Delsarte–Yudin bounds for 14 particles on the sphere S² with the long-range repulsion −r³

N = 14 classical particles lie on the unit sphere in ℝ³, and r is the chord between two. The energy E sums −r³ over all 91 pairs, and E₀ is its minimum. Particles may coincide.

Bounds are rounded outwards (lower ones down, upper ones up) after allowing for numerical error, which can move even a round value. Gaps and the slack on the trial come from the printed bounds.

With t = x·y = 1 − r²/2, a pair has f(t) = −(2 − 2t)^(3/2). The zonal polynomials of S² are P₁ = t, P₂ = (3t² − 1)/2, P₃ = (5t³ − 3t)/2, P₄ = (35t⁴ − 30t² + 3)/8, P₅ = (63t⁵ − 70t³ + 15t)/8, … By the addition theorem, each structure factor S_k = 1 + (1/7) Σ_pairs P_k(t) is a sum of squares. For h = Σ c_k P_k,
E = 98 c₀ − 7 h(1) + Σ_pairs (f − h) + 7 Σ_(k≥1) c_k S_k,
so E₀ ≥ 98 c₀ − 7 h(1) if h ≤ f and c₁, c₂, … ≥ 0. Numerically f = −3.20 + 4.11 P₁ − 0.762 P₂ − 0.0970 P₃ − 0.0288 P₄ − 0.0117 P₅ − 0.00570 P₆ + … The negative P₂ term rules out h = f.

Linear programs find h, and interval arithmetic proves h ≤ f. The dual optimum (uncertified) gives a particle w partners at each contact point t, and its first negative S_k shows the least degree worth trying next.
degree | t (w) with w ≥ 0.01 | f(t) | lower bound | next S_k ≤ −0.002 (k ≤ 30) | seconds
1 | −1 (7), 1 (6) | −8, 0 | −392.00001 | – | 0.03

The best of 300 descents puts the particles on 2 sites, to within r = 0.02: 2 sites holding 7. Pairs of sites lie at t = −1 (×1). Its S_k start 0, 14, 0, 14, 0, 14. Its verified energy gives −392.00001 ≤ E₀ ≤ −391.99999. Random positions average −291.2, so the correlation energy (the amount that the upper bound saves) is 100.8. Relative to the correlation energy, the gap is under 0.0001% at degree 1.

A short certificate is exactly
h = −4.0001 + 4 P₁,
with h ≤ f proved on 17 subintervals. It has h(1) = −0.0001 against f(1) = 0, so E₀ ≥ −392.00910. Its slack on the trial is 0.00911. From unrounded values, the S_k supply under 0.1% of that. The table shares out the rest, assigning the trial's pairs to the nearest local minimum of f − h.
t | P₁ | f | h | pairs | share of slack
−1 | −1 | −8.0000 | −8.0001 | 49 | 53.8%
1 | 1 | 0 | −0.0001 | 42 | 46.2%

The same h gives E₀ ≥ −2.00005N² + 0.00005N for every N.
N | lower | trial's sites × occupancy | upper
12 | −288.00660 | 2×6 | −287.99999
13 | −338.01 | 1×7 + 1×6 | −335.99
14 | −392.00910 | 2×7 | −391.99999
15 | −450.02 | 1×8 + 1×7 | −447.99
16 | −512.0120 | 2×8 | −511.9999

Must particles come close? If all pairs have r ≥ r₀, h ≤ f is only needed there, and degree 30 gives E ≥ −391.9500 for r₀ = 0.02. That exceeds the upper bound, so every ground state has a pair with r < 0.02.